A ladder of bounds on the lowest ¹Σ⁺, ³Σ⁺ and ³Π levels of LiHeH₂⁵⁺ (line with spacings R, 2R and R, R = 1.25 bohr)

Two electrons move in the continuum around fixed nuclei: Li, H(1), H(2) and He lie on a line in that order, with spacings R, 2R and R, where R = 1.25. In atomic units Ĥ = h₁ + h₂ + 1/r₁₂, with h = −∇²/2 − 3/r_Li − 1/r_H(1) − 1/r_H(2) − 2/r_He. Energies omit the nuclear repulsion, 2/1.25 + 3/1.25 + 1/2.5 + 2/3.75 + 3/3.75 + 6/5 ≈ 6.933. The point group is C∞v, of whose rotations about the z axis only multiples of 45° are used to sort the states. In each of the sectors ¹Σ⁺ (totally symmetric), ³Σ⁺ and ³Π (transforming like x), the levels are E₀ ≤ E₁ ≤ …, with each multiplet counted once. Enclose E₀.

Bounds are rounded outwards (lower ones and ρ down, upper ones up). Percentage gaps come from the printed numbers.

The simplest bound unites the centres. With the hydrogen-like g_A = −∇²/2 − 7/r_A, h = (3/7)g_Li + (1/7)g_H(1) + (1/7)g_H(2) + (2/7)g_He, so dropping the repulsion and filling each g's shells gives at least −49 for singlets (1s²) and −30.625 for triplets (1s 2s). The states of h below −1.45 are counted by the eigenvalues above 1 of its Birman–Schwinger kernel. Expanding that in 1540 Sturmians, with a bound on the rest, shows that eigenvalue number 17 is at most 0.973, so there are only 16: 8×σ + 3×π + δ. Gaussian orbitals |i⟩ approximate those, and π + 4×σ more, marked °, allow for correlation. Bounds on their residuals prove h ≥ Σ eᵢ|i⟩⟨i| − 1.45(1 − P), where P projects on all 22. These are the main ones used below, with their radius about the centre of charge, their mean inverse distance from each kind of centre (which shows where they sit) and their e:

orbital | √⟨r²⟩ | ⟨1/r_Li⟩ | ⟨1/r_H(1)⟩ | ⟨1/r_H(2)⟩ | ⟨1/r_He⟩ | e
1σ | 2.17 | 2.98 | 0.84 | 0.27 | 0.20 | −5.990
2σ | 2.73 | 0.21 | 0.29 | 0.98 | 1.87 | −3.754
3σ | 1.51 | 0.86 | 1.40 | 0.42 | 0.30 | −3.176
4σ | 2.13 | 0.36 | 0.51 | 1.07 | 0.83 | −2.524
1π | 2.3 | 0.80 | 0.68 | 0.29 | 0.22 | −2.425
5σ | 3.1 | 0.80 | 0.49 | 0.25 | 0.20 | −2.141
2π | 2.7 | 0.30 | 0.36 | 0.59 | 0.53 | −1.972
3π | 2.9 | 0.41 | 0.43 | 0.41 | 0.42 | −1.634
4π° | 2.7 | 1.28 | 0.65 | 0.26 | 0.20 | −1.203

¹Σ⁺ has 12·13/2 (σ⊗σ) + 4·5/2 (π⊗π) + 1·2/2 (δ⊗δ) = 89 configurations. ³Σ⁺ has 12·11/2 (σ⊗σ) + 4·3/2 (π⊗π) = 72 configurations. ³Π has 12·4 (σ⊗π) + 4·1 (π⊗δ) = 52 configurations. Without repulsion a configuration has its bare energy, the sum of its e. A state with an electron outside P is only known to lie above −5.990 − 1.45 = −7.440, a ceiling on every bound from these orbitals. Bazley's projection restores part of the repulsion: by Cauchy–Schwarz, 1/r₁₂ is at least the operator that is (Q r₁₂ Q)⁻¹ on a set Q of configurations and 0 elsewhere, so that replacement lowers every level.

Alone in Q, a configuration is lifted by 1/⟨r₁₂⟩, which is less than its true ⟨1/r₁₂⟩, while the others stay at their bare energies. The lowest few are:

sector | configuration | bare | ⟨r₁₂⟩ | bare + 1/⟨r₁₂⟩ | ⟨1/r₁₂⟩
¹Σ⁺ | (1σ)² | −5.990 − 5.990 = −11.980 | 0.7361 | −10.62 | 1.86
¹Σ⁺ | 1σ 2σ | −5.990 − 3.754 = −9.744 | 4.747 | −9.53 | 0.216
¹Σ⁺ | 1σ 3σ | −5.990 − 3.176 = −9.166 | 1.609 | −8.54 | 0.871
¹Σ⁺ | 1σ 4σ | −5.990 − 2.524 = −8.514 | 3.608 | −8.24 | 0.370
³Σ⁺ | 1σ 2σ | −5.990 − 3.754 = −9.744 | 4.747 | −9.53 | 0.216
³Σ⁺ | 1σ 3σ | −5.990 − 3.176 = −9.166 | 1.717 | −8.58 | 0.697
³Σ⁺ | 1σ 4σ | −5.990 − 2.524 = −8.514 | 3.626 | −8.24 | 0.340
³Σ⁺ | 1σ 5σ | −5.990 − 2.141 = −8.131 | 1.896 | −7.60 | 0.635
³Π | 1σ 1π | −5.990 − 2.425 = −8.415 | 1.680 | −7.82 | 0.718
³Π | 1σ 2π | −5.990 − 1.972 = −7.962 | 4.020 | −7.71 | 0.293
³Π | 1σ 3π | −5.990 − 1.634 = −7.624 | 3.415 | −7.33 | 0.396
³Π | 1σ 4π° | −5.990 − 1.203 = −7.193 | 1.524 | −6.54 | 0.935

With Q made of all configurations of the lowest orbitals (22 s in all), each sector's first two levels are bounded as follows:

orbitals | size of Q in ¹Σ⁺ | E₀ ≥ | E₁ ≥ | size of Q in ³Σ⁺ | E₀ ≥ | E₁ ≥ | size of Q in ³Π | E₀ ≥ | E₁ ≥
1 | 1 | −10.622 | −9.744 | 0 | −9.744 | −9.166 | 0 | −8.415 | −7.962
2 | 3 | −10.622 | −9.534 | 1 | −9.534 | −9.166 | 0 | −8.415 | −7.962
3 | 6 | −10.600 | −9.533 | 3 | −9.533 | −8.580 | 0 | −8.415 | −7.962
4 | 10 | −10.597 | −9.531 | 6 | −9.531 | −8.574 | 0 | −8.415 | −7.962
7 | 16 | −10.569 | −9.531 | 10 | −9.531 | −8.570 | 5 | −7.962 | −7.816
11 | 31 | −10.563 | −9.530 | 22 | −9.530 | −8.566 | 14 | −7.829 | −7.681
16 | 43 | −10.556 | −9.530 | 31 | −9.530 | −8.562 | 27 | −7.827 | −7.676
19 | 56 | −10.526 | −9.530 | 42 | −9.530 | −8.560 | 40 | −7.811 | −7.668
22 | 89 | −10.427 | −9.530 | 72 | −9.530 | −8.544 | 52 | −7.808 | −7.666

For a normalized ψ of K symmetrized correlated Gaussians, λ = ⟨Ĥ⟩ is an upper bound and r = (Ĥ − λ)ψ is the residual. If λ < ρ ≤ E₁, then (Ĥ − E₀)(Ĥ − ρ) ≥ 0, which gives Temple's E₀ ≥ λ − ‖r‖²/(ρ − λ). Even with half its kinetic energy, h is certified to stay above −13. So with T the electrons' kinetic energy and any s > 0, Ĥ + c ≥ (T + s)/2 for c = 26 + s/2. Dividing the product by Ĥ + c discounts the residual's short wavelengths, and gives the weighted bound E₀ ≥ λ − μ(ρ + c)/(ρ − λ) for a certified μ ≥ 2⟨r|(T + s)⁻¹|r⟩. Both norms are rounded up far enough to cover the rounding of λ.

¹Σ⁺ has ρ = −9.53, s = 5 and c = 28.5:

K | λ | ‖r‖² | μ | Temple's bound | weighted bound | seconds
4 | −10.209 | 23.0 | 0.124 | −44.1 | −13.674 | 0.2
8 | −10.258 | 13.2 | 0.0313 | −28.4 | −11.074 | 0.5
16 | −10.271 | 7.99 | 0.00651 | −21.1 | −10.438 | 0.9
32 | −10.2735 | 2.89 | 0.000734 | −14.17 | −10.2923 | 2.2
64 | −10.27378 | 1.14 | 5.95×10⁻⁵ | −11.81 | −10.27530 | 6.3
128 | −10.273804 | 0.470 | 4.80×10⁻⁶ | −10.906 | −10.273927 | 18
256 | −10.2738057 | 0.305 | 7.09×10⁻⁷ | −10.684 | −10.2738238 | 62

In the last row ρ − λ = 0.7438057, so the weighted bound subtracts 7.09×10⁻⁷·18.97/0.7438057 ≤ 0.0000181.

³Σ⁺ has ρ = −8.544, s = 5 and c = 28.5:

K | λ | ‖r‖² | μ | Temple's bound | weighted bound | seconds
4 | −9.390 | 20.8 | 0.207 | −34.0 | −14.273 | 0.2
8 | −9.485 | 14.2 | 0.0698 | −24.6 | −10.966 | 0.4
16 | −9.516 | 8.85 | 0.0171 | −18.63 | −9.868 | 0.8
32 | −9.5238 | 4.18 | 0.00293 | −13.79 | −9.5835 | 1.6
64 | −9.52501 | 1.68 | 0.000307 | −11.24 | −9.53126 | 4.6
128 | −9.525133 | 0.589 | 2.49×10⁻⁵ | −10.126 | −9.525640 | 15
256 | −9.5251422 | 0.274 | 2.36×10⁻⁶ | −9.805 | −9.5251903 | 56

In the last row ρ − λ = 0.9811422, so the weighted bound subtracts 2.36×10⁻⁶·19.956/0.9811422 ≤ 0.0000481.

³Π has ρ = −7.666, s = 10 and c = 31 (its Gaussians also reach ³Φ, which Bazley's bound puts above −7.440):

K | λ | ‖r‖² | μ | Temple's bound | weighted bound | seconds
4 | −7.691 | 16.4 | 0.0892 | −663.7 | −90.947 | 0.4
8 | −7.745 | 12.9 | 0.0565 | −171.1 | −24.434 | 0.9
16 | −7.780 | 7.34 | 0.0169 | −72.2 | −11.240 | 1.9
32 | −7.790 | 3.92 | 0.00390 | −39.5 | −8.524 | 4.1
64 | −7.792 | 2.78 | 0.00145 | −29.9 | −8.061 | 8.1
128 | −7.7930 | 0.985 | 0.000178 | −15.55 | −7.8258 | 25
256 | −7.79312 | 0.706 | 4.21×10⁻⁵ | −13.35 | −7.80085 | 100

In the last row ρ − λ = 0.12712, so the weighted bound subtracts 4.21×10⁻⁵·23.334/0.12712 ≤ 0.00773.

Here are the lower bounds together. In brackets is each one's gap to the best upper bound, relative to the ionization energy (the ion's ground energy, from a separate trial function, less this level's upper bound: −5.986 + 10.273 = 4.287 for ¹Σ⁺, −5.986 + 9.525 = 3.539 for ³Σ⁺, −5.986 + 7.793 = 1.807 for ³Π).

method | ¹Σ⁺ | ³Σ⁺ | ³Π
united centres | −49 (903%) | −30.625 (596%) | −30.625 (1264%)
bare | −11.980 (40%) | −9.744 (6.2%) | −8.415 (34%)
Bazley, one configuration | −10.622 (8.1%) | −9.534 (0.25%) | −7.962 (9.3%)
Bazley, 22 orbitals | −10.427 (3.6%) | −9.530 (0.14%) | −7.808 (0.82%)
Temple | −10.684 (9.6%) | −9.805 (7.9%) | −13.35 (308%)
weighted | −10.2738238 (0.00042%) | −9.5251903 (0.0014%) | −7.80085 (0.43%)
E₀ ∈ | [−10.2738238, −10.2738057] | [−9.5251903, −9.5251422] | [−7.80085, −7.79312]

³Σ⁺ − ¹Σ⁺ is in [0.7486154, 0.7486816], and the first row whose bound on ³Σ⁺ proves that order is "bare". ³Π − ¹Σ⁺ is in [2.4729557, 2.4807038], and the first row whose bound on ³Π proves that order is "bare". Adding at least 6.933 for the centres puts ¹Σ⁺ above −3.341, at least 3.881 above separated ground-state Li⁺ + He²⁺ + H⁺ + H⁺ (at most −(3 − 5/16)² ≤ −7.222, by a screened 1s² trial function). Adding at least 6.933 for the centres puts ³Σ⁺ above −2.593, at least 3.907 above separated ground-state Li²⁺ + He⁺ + H⁺ + H⁺ (−9/2 − 2 = −6.5). The lowest triplet is ³Σ⁺, as the same methods give ³Π ≥ −7.80085 and at least −7.440 in every other sector. The last trial functions have these means, which are not bounds (Σ runs over the electrons, and equivalent centres are averaged):

state | kinetic energy | r₁₂ | 1/r₁₂ | Σ1/r_Li | Σ1/r_H(1) | Σ1/r_H(2) | Σ1/r_He
¹Σ⁺ | 7.184 | 0.877 | 1.542 | 5.303 | 1.729 | 0.547 | 0.408
³Σ⁺ | 6.401 | 4.78 | 0.214 | 3.190 | 1.125 | 1.240 | 2.102
³Π | 5.240 | 2.87 | 0.453 | 3.440 | 1.363 | 0.702 | 0.551